Local energies for the spin-1/2 XXZ model on a graph of seven sites and twelve bonds

The bonds ⟨ij⟩ are 1–2, 1–3, 2–4, 2–5, 2–6, 2–7, 3–4, 3–5, 3–6, 3–7, 4–6, 5–7. H = Σ J [Δ SᵢᶻSⱼᶻ − SᵢˣSⱼˣ − SᵢʸSⱼʸ], in the sector whose total Sᶻ is N below its maximum. Enclose the lowest eigenvalue E₀ for
  (a) N = 3; J = 4; Δ = 3
  (b) N = 3; J = 4; Δ = 2
  (c) N = 3; J = 4; Δ = −2

Bounds are rounded outwards (lower ones down, upper ones up). Percentages come from the rounded numbers as printed.

(a) No off-diagonal element is positive, so by Perron–Frobenius some ground state is nonnegative and has every symmetry. Up to the site permutations (4 5 6 7), (2 3) and (4 6), the amplitudes (with their weights) are ψ₁ on ↓↓↓↑↑↑↑ (1), ψ₂ on ↓↓↑↓↑↑↑ (8), ψ₃ on ↓↑↑↓↓↑↑ (4), ψ₄ on ↓↑↑↓↑↓↑ (2), ψ₅ on ↑↓↓↓↑↑↑ (4), ψ₆ on ↑↓↑↓↓↑↑ (8), ψ₇ on ↑↓↑↓↑↓↑ (4), ψ₈ on ↑↑↑↓↓↓↑ (4). The weight w counts the configurations that share an amplitude. H is symmetric for the squared norm Σ wψ², and ⟨H⟩ = Σ wψ(Hψ)/Σ wψ². On the amplitudes, H acts as
  (Hψ)₁ = −12ψ₁ − 16ψ₂
  (Hψ)₂ = −2ψ₁ − 2ψ₂ − 4ψ₃ − 2ψ₄ − 2ψ₅
  (Hψ)₃ = −8ψ₂ − 16ψ₃ − 4ψ₆
  (Hψ)₄ = −8ψ₂ − 4ψ₇
  (Hψ)₅ = −4ψ₂ − 20ψ₅ − 8ψ₆ − 4ψ₇
  (Hψ)₆ = −2ψ₃ − 4ψ₅ − 10ψ₆ − 4ψ₈
  (Hψ)₇ = −2ψ₄ − 4ψ₅ + 6ψ₇ − 4ψ₈
  (Hψ)₈ = −8ψ₆ − 4ψ₇ − 8ψ₈
The row sums are −28, −12, −28, −12, −36, −20, −4, −20, so E₀ ≥ −36 (Gershgorin).

For any positive ψ, the lowest level is a weighted average of the entry-by-entry ratios Hψ/ψ, as the overlap of ψ with that nonnegative ground state shows. So the least ratio is a lower bound (Barta), while ⟨H⟩ is an upper bound. ψ = (2, 1, 2, 1, 4, 2, 1, 2) gives Hψ = (−40, −24, −48, −12, −104, −48, −20, −36), with ratios −20, −24, −24, −12, −26, −24, −20, −18. The least gives E₀ ≥ −26, and ⟨H⟩ = (−80 − 192 − 384 − 24 − 1664 − 768 − 80 − 288)/(4 + 8 + 16 + 2 + 64 + 32 + 4 + 16) = −1740/73 ≤ −23.8356.

ψ = (4, 3, 6, 2, 15, 6, 3, 4) gives Hψ = (−96, −72, −144, −36, −372, −148, −62, −92), with ratios of about −24, −24, −24, −18, −24.8, −24.67, −20.67, −23. The least gives E₀ ≥ −124/5 = −24.8, and ⟨H⟩ = (−384 − 1728 − 3456 − 144 − 22320 − 7104 − 744 − 1472)/(16 + 72 + 144 + 8 + 900 + 288 + 36 + 64) = −4669/191 ≤ −24.4450.

Hence −24.8 ≤ E₀ ≤ −24.4450, a gap of 5.5% of the trial energy's depth below the best unsymmetrized configuration (at −18). Numerically (uncertified) E₀ ≈ −24.4885, so the lower bound has 88% of the slack.

(b) Now
  (Hψ)₁ = −8ψ₁ − 16ψ₂
  (Hψ)₂ = −2ψ₁ − 2ψ₂ − 4ψ₃ − 2ψ₄ − 2ψ₅
  (Hψ)₃ = −8ψ₂ − 12ψ₃ − 4ψ₆
  (Hψ)₄ = −8ψ₂ − 4ψ₇
  (Hψ)₅ = −4ψ₂ − 14ψ₅ − 8ψ₆ − 4ψ₇
  (Hψ)₆ = −2ψ₃ − 4ψ₅ − 8ψ₆ − 4ψ₈
  (Hψ)₇ = −2ψ₄ − 4ψ₅ + 4ψ₇ − 4ψ₈
  (Hψ)₈ = −8ψ₆ − 4ψ₇ − 6ψ₈
The row sums are −24, −12, −24, −12, −30, −18, −6, −18, so E₀ ≥ −30.

ψ = (2, 1, 2, 1, 3, 2, 1, 2) gives Hψ = (−32, −22, −40, −12, −66, −40, −18, −32), with ratios −16, −22, −20, −12, −22, −20, −18, −16. The least gives E₀ ≥ −22, and ⟨H⟩ = (−64 − 176 − 320 − 24 − 792 − 640 − 72 − 256)/(4 + 8 + 16 + 2 + 36 + 32 + 4 + 16) = −1172/59 ≤ −19.8644.

ψ = (8, 6, 11, 4, 19, 10, 5, 7) gives Hψ = (−160, −118, −220, −68, −390, −206, −92, −142), with ratios of about −20, −19.67, −20, −17, −20.53, −20.6, −18.4, −20.29. The least gives E₀ ≥ −103/5 = −20.6, and ⟨H⟩ = (−1280 − 5664 − 9680 − 544 − 29640 − 16480 − 1840 − 3976)/(64 + 288 + 484 + 32 + 1444 + 800 + 100 + 196) = −4319/213 ≤ −20.2769.

Hence −20.6 ≤ E₀ ≤ −20.2769, a gap of 3.9% of the trial energy's depth below the best unsymmetrized configuration (at −12). Numerically E₀ ≈ −20.3011, so the lower bound has 93% of the slack.

(c) Now
  (Hψ)₁ = 8ψ₁ − 16ψ₂
  (Hψ)₂ = −2ψ₁ − 2ψ₂ − 4ψ₃ − 2ψ₄ − 2ψ₅
  (Hψ)₃ = −8ψ₂ + 4ψ₃ − 4ψ₆
  (Hψ)₄ = −8ψ₂ − 4ψ₇
  (Hψ)₅ = −4ψ₂ + 10ψ₅ − 8ψ₆ − 4ψ₇
  (Hψ)₆ = −2ψ₃ − 4ψ₅ − 4ψ₈
  (Hψ)₇ = −2ψ₄ − 4ψ₅ − 4ψ₇ − 4ψ₈
  (Hψ)₈ = −8ψ₆ − 4ψ₇ + 2ψ₈
The row sums are −8, −12, −8, −12, −6, −10, −14, −10, so E₀ ≥ −14.

ψ = (4, 4, 3, 5, 3, 3, 6, 4) gives Hψ = (−32, −44, −32, −56, −34, −34, −62, −40), with ratios of about −8, −11, −10.67, −11.2, −11.33, −11.33, −10.33, −10. The least gives E₀ ≥ −34/3 ≥ −11.3334, and ⟨H⟩ = (−128 − 1408 − 384 − 560 − 408 − 816 − 1488 − 640)/(16 + 128 + 36 + 50 + 36 + 72 + 144 + 64) = −972/91 ≤ −10.6813.

ψ = (11, 12, 9, 15, 9, 9, 16, 11) gives Hψ = (−104, −130, −96, −160, −94, −98, −174, −114), with ratios of about −9.45, −10.83, −10.67, −10.67, −10.44, −10.89, −10.875, −10.36. The least gives E₀ ≥ −98/9 ≥ −10.8889, and ⟨H⟩ = (−1144 − 12480 − 3456 − 4800 − 3384 − 7056 − 11136 − 5016)/(121 + 1152 + 324 + 450 + 324 + 648 + 1024 + 484) ≤ −10.7073.

Hence −10.8889 ≤ E₀ ≤ −10.7073, a gap of 2.7% of the trial energy's depth below the best unsymmetrized configuration (at −4). Numerically E₀ ≈ −10.7111, so the lower bound has 98% of the slack.